Five particles on a line with contact forces, of masses 1, 1, 1, 1 and 1

In the 1D continuum (ħ = 1), five particles with masses 1, 1, 1, 1 and 1 have
H = p₁²/2 + p₂²/2 + p₃²/2 + p₄²/2 + p₅²/2 − 2δ(x₁₂) − 2δ(x₁₃) − δ(x₁₄) − δ(x₁₅) − 2δ(x₂₃) − δ(x₂₄) − δ(x₂₅) − δ(x₃₄) − δ(x₃₅) − 2δ(x₄₅).
E is the bottom of the spectrum at zero total momentum, with no exchange symmetry imposed. Here xᵢⱼ = xᵢ − xⱼ.

Final and intermediate bounds are rounded outwards (lower ones down, upper ones up). Percentage gaps come from the printed bounds.

1. Pairs. If the momentum k is conjugate to a separation x, the lowest level of ak² − gδ(x) is −g²/(4a). A sum of such terms is at least the sum of their minima, and repulsions can be dropped. If each particle splits its kinetic energy equally among its pairs, they get a = 1/4, 1/4, 1/4, 1/4, 1/4, 1/4, 1/4, 1/4, 1/4, 1/4, and E ≥ −(4·4/(1/4) + 6/(1/4))/4 = −22.

2. Local energy. The kinks of ψ = exp(−(1/2)(2|x₁₂| + 2|x₁₃| + |x₁₄| + |x₁₅| + 2|x₂₃| + |x₂₄| + |x₂₅| + |x₃₄| + |x₃₅| + 2|x₄₅|)) cancel every δ. With the particles in a given order, ψ decays along each gap at a rate that sums the coefficients across it. Let Q = Σ (change of rate at a particle)²/(its mass). With rates in units of 1/2, Hψ/ψ = −(1/8)Q. Up to symmetry, with relative multiplicities marked ×, the orders are
12345 (×2): rates 6, 8, 6, 5; Q = 6² + 2² + 2² + 1² + 5² = 70
12435 (×2): rates 6, 8, 9, 5; Q = 6² + 2² + 1² + 4² + 5² = 82
12453 (×2): rates 6, 8, 9, 6; Q = 6² + 2² + 1² + 3² + 6² = 86
14235 (×2): rates 6, 9, 9, 5; Q = 6² + 3² + 4² + 5² = 86
14253: rates 6, 9, 9, 6; Q = 6² + 3² + 3² + 6² = 90
41235: rates 5, 9, 9, 5; Q = 5² + 4² + 4² + 5² = 82
By Barta's inequality the worst order, 14253, gives E ≥ −(1/8)·90 = −11.25.

3. The same ψ as a trial state. An order's weight is its relative multiplicity (1 unless marked) over the product of its rates:
Σ weights = 2/1440 + 2/2160 + 2/2592 + 2/2430 + 1/2916 + 1/2025 = 173/36450 ≤ 0.0047463,
Σ weights·Q = 140/1440 + 164/2160 + 172/2592 + 172/2430 + 90/2916 + 82/2025 ≥ 0.38164,
so E ≤ −(1/8)·0.38164/0.0047463 ≤ −10.05.

Result: −11.25 ≤ E ≤ −10.05. Relative to the trial state's total binding, 10.05, the gaps are 119% (equal shares) and 11.9% (local energy). Orders equivalent to 14253 hold 7.2% of ψ², and those equivalent to 12345, with the largest weight, hold 29.3%.

The same argument bounds each pair of fragments. Their largest Q add up to one of these values, each shown for one split:
2345 and 1: 4² + 2² + 2² + 4² = 40
1235 and 4: 5² + 1² + 1² + 5² = 52
345 and 12: 3² + 3² + 2² + 2² = 26
235 and 14: 3² + 3² + 1² + 1² = 20
So the break-up threshold is at least −(1/8)·52 = −6.5, and the cluster is bound by at least 3.55.

Second case. Five particles with masses 1, 1, 1, 1 and 1 have
H = p₁²/2 + p₂²/2 + p₃²/2 + p₄²/2 + p₅²/2 − 4δ(x₁₂) − 4δ(x₁₃) − 4δ(x₁₄) − 4δ(x₁₅) − 4δ(x₂₃) − 4δ(x₂₄) − 4δ(x₂₅) − 4δ(x₃₄) − 4δ(x₃₅) − δ(x₄₅).

1. Pairs. If each particle splits its kinetic energy equally among its pairs, they get a = 1/4, 1/4, 1/4, 1/4, 1/4, 1/4, 1/4, 1/4, 1/4, 1/4, and E ≥ −(9·16/(1/4) + 1/(1/4))/4 = −145.

2. Local energy. The kinks of ψ = exp(−(1/2)(4|x₁₂| + 4|x₁₃| + 4|x₁₄| + 4|x₁₅| + 4|x₂₃| + 4|x₂₄| + 4|x₂₅| + 4|x₃₄| + 4|x₃₅| + |x₄₅|)) cancel every δ. With rates in units of 1/2, Hψ/ψ = −(1/8)Q. Up to symmetry, with relative multiplicities marked ×, the orders are
12345 (×2): rates 16, 24, 24, 13; Q = 16² + 8² + 11² + 13² = 610
12435 (×2): rates 16, 24, 21, 13; Q = 16² + 8² + 3² + 8² + 13² = 562
12453 (×2): rates 16, 24, 21, 16; Q = 16² + 8² + 3² + 5² + 16² = 610
14235 (×2): rates 16, 21, 21, 13; Q = 16² + 5² + 8² + 13² = 514
14253: rates 16, 21, 21, 16; Q = 16² + 5² + 5² + 16² = 562
41235: rates 13, 21, 21, 13; Q = 13² + 8² + 8² + 13² = 466
By Barta's inequality a worst order, 12345, gives E ≥ −(1/8)·610 = −76.25.

3. The same ψ as a trial state.
Σ weights = 2/119808 + 2/104832 + 2/129024 + 2/91728 + 1/112896 + 1/74529 ≤ 0.000095352,
Σ weights·Q = 1220/119808 + 1124/104832 + 1220/129024 + 1028/91728 + 562/112896 + 466/74529 ≥ 0.052798,
so E ≤ −(1/8)·0.052798/0.000095352 ≤ −69.21.

Result: −76.25 ≤ E ≤ −69.21. Relative to the trial state's total binding, 69.21, the gaps are 110% (equal shares) and 10.2% (local energy). Orders equivalent to 12345 hold 17.5% of ψ², and those equivalent to 14235, with the largest weight, hold 22.9%.

The same argument bounds each pair of fragments. Their largest Q add up to one of these values, each shown for one split:
2345 and 1: 12² + 4² + 7² + 9² = 290
1235 and 4: 12² + 4² + 4² + 12² = 320
345 and 12: 8² + 3² + 5² + 4² + 4² = 130
235 and 14: 8² + 8² + 4² + 4² = 160
So the break-up threshold is at least −(1/8)·320 = −40, and the cluster is bound by at least 29.21.

Third case. Five particles with masses 1, 1, 1, 1 and 1 have
H = p₁²/2 + p₂²/2 + p₃²/2 + p₄²/2 + p₅²/2 − 3δ(x₁₄) − 3δ(x₁₅) − 3δ(x₂₄) − 3δ(x₂₅) − 3δ(x₃₄) − 3δ(x₃₅) − δ(x₄₅).

1. Pairs. If each particle splits its kinetic energy equally among its attractive pairs, they get a = 3/8, 3/8, 3/8, 3/8, 3/8, 3/8, 1/4, and E ≥ −(6·9/(3/8) + 1/(1/4))/4 = −37.

2. Local energy. The kinks of ψ = exp(−(1/2)(3|x₁₄| + 3|x₁₅| + 3|x₂₄| + 3|x₂₅| + 3|x₃₄| + 3|x₃₅| + |x₄₅|)) cancel every δ. With rates in units of 1/2, Hψ/ψ = −(1/8)Q. Up to symmetry, with relative multiplicities marked ×, the orders are
12345 (×2): rates 6, 12, 18, 10; Q = 6² + 6² + 6² + 8² + 10² = 272
12435 (×2): rates 6, 12, 10, 10; Q = 6² + 6² + 2² + 10² = 176
12453 (×2): rates 6, 12, 10, 6; Q = 6² + 6² + 2² + 4² + 6² = 128
14235 (×2): rates 6, 10, 10, 10; Q = 6² + 4² + 10² = 152
14253: rates 6, 10, 10, 6; Q = 6² + 4² + 4² + 6² = 104
41235: rates 10, 10, 10, 10; Q = 10² + 10² = 200
By Barta's inequality the worst order, 12345, gives E ≥ −(1/8)·272 = −34.

3. The same ψ as a trial state.
Σ weights = 2/12960 + 2/7200 + 2/4320 + 2/6000 + 1/3600 + 1/10000 ≤ 0.0016062,
Σ weights·Q = 544/12960 + 352/7200 + 256/4320 + 304/6000 + 104/3600 + 200/10000 ≥ 0.24967,
so E ≤ −(1/8)·0.24967/0.0016062 ≤ −19.43.

Result: −34 ≤ E ≤ −19.43. Relative to the trial state's total binding, 19.43, the gaps are 90.4% (equal shares) and 75.0% (local energy). Orders equivalent to 12345 hold 9.6% of ψ², and those equivalent to 12453, with the largest weight, hold 28.8%.

The same argument bounds each pair of fragments. Their largest Q add up to one of these values, each shown for one split:
2345 and 1: 6² + 6² + 5² + 7² = 146
1235 and 4: 3² + 3² + 3² + 9² = 108
345 and 12: 6² + 2² + 4² = 56
235 and 14: 3² + 3² + 6² + 3² + 3² = 72
123 and 45: 1² + 1² = 2
So the break-up threshold is at least −(1/8)·146 = −18.25, and the cluster is bound by at least 1.18.